A ring of 25 squares around 1/10 of a flux quantum

A B C D E F ·
G ○ ○ ○ H I ·
J ○ ○ K L M ·
N O P Q R S T
U V W X Y · ·

A flux f = 1/10 threads the hole ○, and the lettered unit squares are field-free, with Neumann walls. Bound the lowest eigenvalue λ₁ of the continuum magnetic Laplacian.

Bounds, including those on the difference between two levels, are rounded outwards (lower ones down, upper ones up). Gaps and that difference come from the printed bounds.

For an upper bound, let ψ have constant modulus, and let its phase change only across the strips from the hole to the outside: B, C, D, G and J of length 1; HI, OV and PW of length 2; KLM and KQX of length 3. They cross at right angles in K, and add like resistors, to Σ1/length = 43/6, so λ₁ ≤ (π/5)²/(25×43/6) ≤ 0.00221.

From below, split ψ into its means on the squares and a remainder, which costs at least π². That gives 1/λ₁ ≤ 1/a + 1/π², where a is the lowest level of the squares' graph Laplacian, with the phase π/5 on NO and UV. Less 0.00146, that matrix has these Gaussian pivots:

square | neighbours | diagonal | pivot
A | B G | 1.99854 | 1.999
B | A C | 1.99854 | 1.498
C | B D | 1.99854 | 1.331
D | C E | 1.99854 | 1.247
E | D F H | 2.99854 | 2.197
F | E I | 1.99854 | 1.543
G | A J | 1.99854 | 1.173
H | E I L | 2.99854 | 2.397
I | F H M | 2.99854 | 1.642
J | G N | 1.99854 | 1.135
K | L Q | 1.99854 | 1.999
L | H K M R | 3.99854 | 2.896
M | I L S | 2.99854 | 1.770
N | J O U | 2.99854 | 2.111
O | N P V | 2.99854 | 2.525
P | O Q W | 2.99854 | 2.602
Q | K P R X | 3.99854 | 2.994
R | L Q S Y | 3.99854 | 3.022
S | M R T | 2.99854 | 1.852
T | S | 0.99854 | 0.459
U | N V | 1.99854 | 1.415
V | O U W | 2.99854 | 1.469
W | P V X | 2.99854 | 1.459
X | Q W Y | 2.99854 | 1.418
Y | R X | 1.99854 | 8.3×10⁻⁶

All 25 are positive, so a > 0.00146 and λ₁ ≥ 0.00145. On Crouzeix–Raviart triangles of diameter h:

h | edges | Liu's bound | linear Ritz | gap/Ritz | time
1 | 167 | 0.00155 | 0.00179 | 13% | 50 ms
1/2 | 634 | 0.001612 | 0.001705 | 5.5% | 80 ms
1/4 | 2468 | 0.001637 | 0.001675 | 2.3% | 0.1 s
1/8 | 9736 | 0.001648 | 0.001664 | 0.96% | 0.6 s

Given Liu's bound on a higher level, Lehmann–Goerisch with quartic elements encloses two.

f | graph bound | given | λ₁ | λ₂ | strips' bound
1/10 | 0.00145 | λ₃ ≥ 0.232 | 0.001655 to 0.001656 | 0.1581 to 0.1583 | 6π²/26875 ≤ 0.00221
1/5 | 0.00571 | λ₃ ≥ 0.267 | 0.006484 to 0.006485 | 0.1309 to 0.1310 | 24π²/26875 ≤ 0.00882
3/10 | 0.0121 | λ₃ ≥ 0.302 | 0.01391 to 0.01392 | 0.1064 to 0.1066 | 54π²/26875 ≤ 0.0199
2/5 | 0.0195 | λ₃ ≥ 0.334 | 0.02221 to 0.02222 | 0.08778 to 0.08779 | 96π²/26875 ≤ 0.0353
9/20 | 0.0222 | λ₃ ≥ 0.345 | 0.02531 to 0.02532 | 0.08205 to 0.08206 | 243π²/53750 ≤ 0.0447
1/2 | 0.0233 | λ₃ ≥ 0.35 | 0.02650 to 0.02651 | 0.07998 to 0.07999 | 6π²/1075 ≤ 0.0551

At f = 1/2 they avoid crossing by 0.0534 to 0.0535, and the lower quartic state has these probabilities, in percent and uncertified:

0.1 0.1 0.8 2.1 3.7 4.4   ·
0.6   ○   ○   ○ 4.6 4.9   ·
1.8   ○   ○ 5.5 5.4 5.5   ·
3.2 4.1 5.0 5.5 5.8 5.9 6.1
4.0 4.4 5.1 5.6 5.8   ·   ·